Quantum bond vibrations in a C₃₀H₁₈²⁺ skeleton with seven six-membered rings

In a Su–Schrieffer–Heeger model without Coulomb terms, 28 π electrons in all, each of spin ½, move on 30 carbon atoms, bonded along 1–2–3–4–5–6–7–8–9–10–11–12–13–14–15–16–17–18–19–20–21–22–1, 4–21, 5–18, 8–17, 11–16, 13–26–25–24–23–14, 24–30–29–28–27–25. The one-electron matrix h has −t on each of the 36 bonds, and each t is the coordinate of its own untruncated oscillator, with the potential (t − 1)²/κ and the quantum ω. In units of an unstrained bond's hopping, κ = 0.4 and ω = 0.1. Enclose the ground energy E, counted from the free oscillators' zero-point energy.

Bounds are rounded outwards (lower ones down, upper ones up), and both terms of a bond's energy are rounded so as to lower it. The tables' gaps come from the printed numbers.

At t = 1, det(x + h) = (x − 1)(x + 1)(x²⁸ − 35x²⁶ + 541x²⁴ − 4882x²² + 28653x²⁰ − 115332x¹⁸ + 327052x¹⁶ − 660478x¹⁴ + 948301x¹² − 954833x¹⁰ + 655679x⁸ − 292724x⁶ + 78320x⁴ − 10785x² + 529). The occupied Hückel levels are −2.565, −2.409, −2.222, −1.950, −1.690, −1.555, −1.459, −1.364, −1.260, −1.129, −1.000, −0.896, −0.728, −0.563, which before rounding give −41.582. A Lewis structure that doubles 1–22, 2–3, 4–21, 5–18, 6–7, 8–17, 9–10, 11–12, 13–26, 14–23, 15–16, 19–20, 24–30, 25–27, at t = 1.4, gives E ≤ −14·2.4 = −33.6.

At any geometry the electrons' energy is at least −tr|X| − 2μ, with X = h − μ, and tr|X| ≤ tr(A + XA⁻¹X)/2 for every matrix A > 0. That is quadratic in the t's, so H lies above a set of softened harmonic oscillators. For μ = 0 and a diagonal A, each atom adds −A/2. A bond gains −ct², with c the mean of 1/A on its two atoms, and its ground energy is −c/(1 − κc) + (ω/2)(√(1 − κc) − 1).
A = 2, as in McClelland's bound, gives E ≥ −30·1 − 36(0.625 + 0.0053) = −52.6908. Better, take A = 1.8 on the 18 atoms with two bonds and 2.2 on the twelve atoms with three bonds:
nine bonds of type 2–2: c = 5/9, 1 − κc = 7/9, energy −0.7143 − 0.006
18 bonds of type 2–3: c = 50/99, 1 − κc = 79/99, energy −0.633 − 0.0054
nine bonds of type 3–3: c = 5/11, 1 − κc = 9/11, energy −0.5556 − 0.0048
So E ≥ −(18·1.8 + 12·2.2)/2 − 9·0.7203 − 18·0.6384 − 9·0.5604 = −52.4175.

From above, relaxing the bonds to t = 1 + κp, with p the bond order, moves the levels to −3.13, −2.95, −2.73, −2.41, −2.10, −1.94, −1.81, −1.68, −1.55, −1.40, −1.23, −1.13, −0.91, −0.74, at an elastic cost of 4.891. From the unrounded levels, that determinant gives E ≤ −46.467, and mixing in states with one phonon and one electron–hole pair gives E ≤ −46.549 (40 ms). The unrounded levels' HOMO–LUMO gap goes from 0.249 to 0.348. The tables give upper minus lower bound relative to the upper bound's gain over Hückel, here 4.967. The choice A = |X|, with μ at the Fermi level, makes the inequality exact at one geometry. At the relaxed one its diagonal is 1.68, 1.67, 1.63, 1.93, 1.92, 1.64, 1.62, 1.96, 1.62, 1.62, 1.97, 1.53, 1.98, 1.98, 1.54, 1.94, 1.88, 1.93, 1.63, 1.62, 1.97, 1.62, 1.53, 1.98, 1.98, 1.53, 1.61, 1.68, 1.68, 1.61. The first two rows are worked above, and each later bound is a separate certificate with a full matrix A.
A | E ≥ | gap
a number | −52.6908 | 124%
by number of bonds | −52.4175 | 118%
|X| with every t ≈ 1.23 | −46.996 | 9.0%
|X| at the relaxed geometry | −46.902 | 7.1%
optimized (40 ms) | −46.864 | 6.3%

At the relaxed geometry the comparison potential touches the true one and is convex, so for classical nuclei that geometry is the global minimum (to 10⁻⁶ in energy). The optimized A leaves frequencies of 0.67 to 0.89 times ω. Against the determinant it loses 0.397, 6.6% of that in the potential's minimum and 93.4% in zero-point energy, while the phonon admixture gains 0.082. Uncertified:
bonds | Hückel p | relaxed t | mean t in the lower bound
1–2 | 0.61 | 1.24 | 1.24
1–22, 2–3 | 0.71 | 1.29 | 1.28
3–4, 13–26, 14–15 | 0.58 | 1.23 | 1.23
4–5 | 0.48 | 1.19 | 1.19
4–21 | 0.53 | 1.22 | 1.21
5–6 | 0.54 | 1.21 | 1.21
5–18 | 0.56 | 1.23 | 1.22
6–7 | 0.74 | 1.30 | 1.29
7–8, 18–19 | 0.53 | 1.21 | 1.21
8–9 | 0.56 | 1.22 | 1.22
8–17 | 0.52 | 1.21 | 1.21
9–10 | 0.70 | 1.28 | 1.28
10–11 | 0.55 | 1.22 | 1.21
11–12 | 0.54 | 1.21 | 1.22
11–16 | 0.52 | 1.21 | 1.20
12–13, 25–27 | 0.58 | 1.24 | 1.23
13–14 | 0.46 | 1.18 | 1.18
14–23, 24–30 | 0.59 | 1.24 | 1.23
15–16 | 0.56 | 1.22 | 1.23
16–17 | 0.51 | 1.20 | 1.20
17–18, 24–25 | 0.50 | 1.20 | 1.20
19–20 | 0.75 | 1.31 | 1.30
20–21 | 0.52 | 1.20 | 1.20
21–22 | 0.57 | 1.23 | 1.22
23–24, 25–26 | 0.53 | 1.21 | 1.22
27–28, 29–30 | 0.65 | 1.26 | 1.27
28–29 | 0.65 | 1.26 | 1.25

one change | range of relaxed t | E ≥, relaxed A | E ≥, optimized A | E ≤ | gap
ω = 0.03 | as above | −46.598 | −46.593 | −46.493 | 2.0%
ω = 0.3 | as above | −47.770 | −47.547 | −46.683 | 17%
ω = 0.5 | as above | −48.639 | −48.163 | −46.793 | 26%
ω = 1 | as above | −50.810 | −49.557 | −47.003 | 47%
κ = 0.1 | 1.05 to 1.08 | −42.919 | −42.915 | −42.826 | 7.2%
κ = 0.2 | 1.09 to 1.15 | −44.250 | −44.237 | −44.069 | 6.8%
κ = 0.3 | 1.14 to 1.23 | −45.577 | −45.553 | −45.309 | 6.5%
κ = 1.2 | 1.50 to 1.97 | unstable | −57.282 | −56.452 | 5.6%
κ = 1.5 | 1.61 to 2.23 | unstable | −61.206 | −60.168 | 5.6%